The saturation field of the spin-1 Heisenberg two-leg ladder with biquadratic exchange

Each cell n ∈ ℤ has spins aₙ and bₙ of length 1 (ħ = 1), and

H = H₀ − h Sᶻ_total, with H₀ = Σₙ [aₙ·aₙ₊₁ + bₙ·bₙ₊₁ + 1.5 aₙ·bₙ − 2 [(aₙ·aₙ₊₁)² + (bₙ·bₙ₊₁)²] − 3 (aₙ·bₙ)²].

Bracket h_sat, the least h at which the polarized state is a ground state.

Bounds and percentage ranges are rounded outwards (lower ends down, upper ends up). Excesses come from the printed numbers.

The polarized state has ⟨H₀⟩ = 2 × 1 + 1.5 × 1 − 2 × 2 × 1 − 3 × 1 = −3.5 per cell. A magnon (one spin lowered by a step) of momentum k costs an eigenvalue of h + T, where the Hermitian matrix T has

T_aa = −3.5 + 2 cos k, T_bb = −3.5 + 2 cos k, T_ab = 1.5.

With u = cos k, det(h + T) = (h + 2u − 5)(h + 2u − 2). This is h(h − 3) at k = 0 and (h − 7)(h − 4) at k = π. Over all k, the largest root in h occurs at k = π. Below it a magnon lowers the energy, so h_sat ≥ h₁ = 7, where det(h + T) = 4(u + 1)(u + 2.5).

N magnons that change H₀ by E prove h_sat ≥ −E/N. A site named twice is lowered twice. On Bloch sums of the magnon pairs a₁a₁, a₁b₁, a₁a₂ and b₁b₁ with momentum 0, H₀ changes by [[−18, 4.5, 6, −3], [4.5, −8.5, 0, 4.5], [6, 0, −8, 0], [−3, 4.5, 0, −18]], with lowest level at most −24.7100, so h_sat ≥ 12.3550, above h₁. Each row below limits the span from the first magnon to the last, in sites ordered a₁, b₁, a₂, …, which cramps the larger N.

N | greatest span | states | momentum | mean span | h_sat ≥ | above h₁?
2 | 48 | 98 | 0 | 0.3 | 12.8361 | yes
3 | 24 | 648 | π | 7.0 | 10.9004 | yes
4 | 12 | 860 | 0 | 6.9 | 12.5446 | yes
5 | 8 | 756 | π | 5.8 | 10.9373 | yes
6 | 6 | 432 | 0 | 4.9 | 10.3173 | yes

The two magnons favour a₁a₁ (38%), b₁b₁ (38%) and a₁b₁ (12%), with the rest spread over other configurations.

From above, H is the sum of the translates of

K = a₁·a₂ + b₁·b₂ + (3/4) (a₁·b₁ + a₂·b₂) − 2 [(a₁·a₂)² + (b₁·b₂)²] − (3/2) [(a₁·b₁)² + (a₂·b₂)²] − h[(1/2) (aᶻ₁ + aᶻ₂ + bᶻ₁ + bᶻ₂)],

whose polarized state lies below all its states with 1, 2, 3 and 4 magnons beyond h ≈ 7.000, 13.717, 11.128 and 11.221 respectively (no larger number needs more than the highest of these), so h_sat ≤ 13.717. Longer runs of sites, and added terms that cancel between translates, give these upper bounds:

best cluster tried of each length | equal shares | best terms added | excess over 12.8361 | time
a₁…b₂ | 13.717 | 13.717 | 6.9% | 0.06 s
a₁…a₃ | 15.279 | 13.180 | 2.7% | 0.2 s
a₁…b₃ | 14.356 | 12.946 | 0.86% | 0.9 s

So 12.8361 ≤ h_sat ≤ 12.946, which exceeds h₁ by 83.3 to 85.0%. The lower bound comes from the row with N = 2 and greatest span 48, and the upper from the row a₁…b₃, by separate certificates that are not printed.

With coupling g on (aₙ·bₙ)², and 2, 3 and 4 magnons kept within spans of only 32, 16 and 10 sites, which can understate or hide their binding:

g | h₁ | reached at | from 2 to 4 magnons | best upper bound on a₁…b₃
−0.75 | 7 | k = π | 10.2698 (N = 2) | 10.4775
−1.5 | 7 | k = π | 11.0605 (N = 2) | 11.2290
−4.5 | 7 | k = π | 14.7819 (N = 2) | 14.8544
−6 | 7 | k = π | 16.8273 (N = 2) | 16.8776
−9 | 7 | k = π | 21.0765 (N = 2) | 21.1039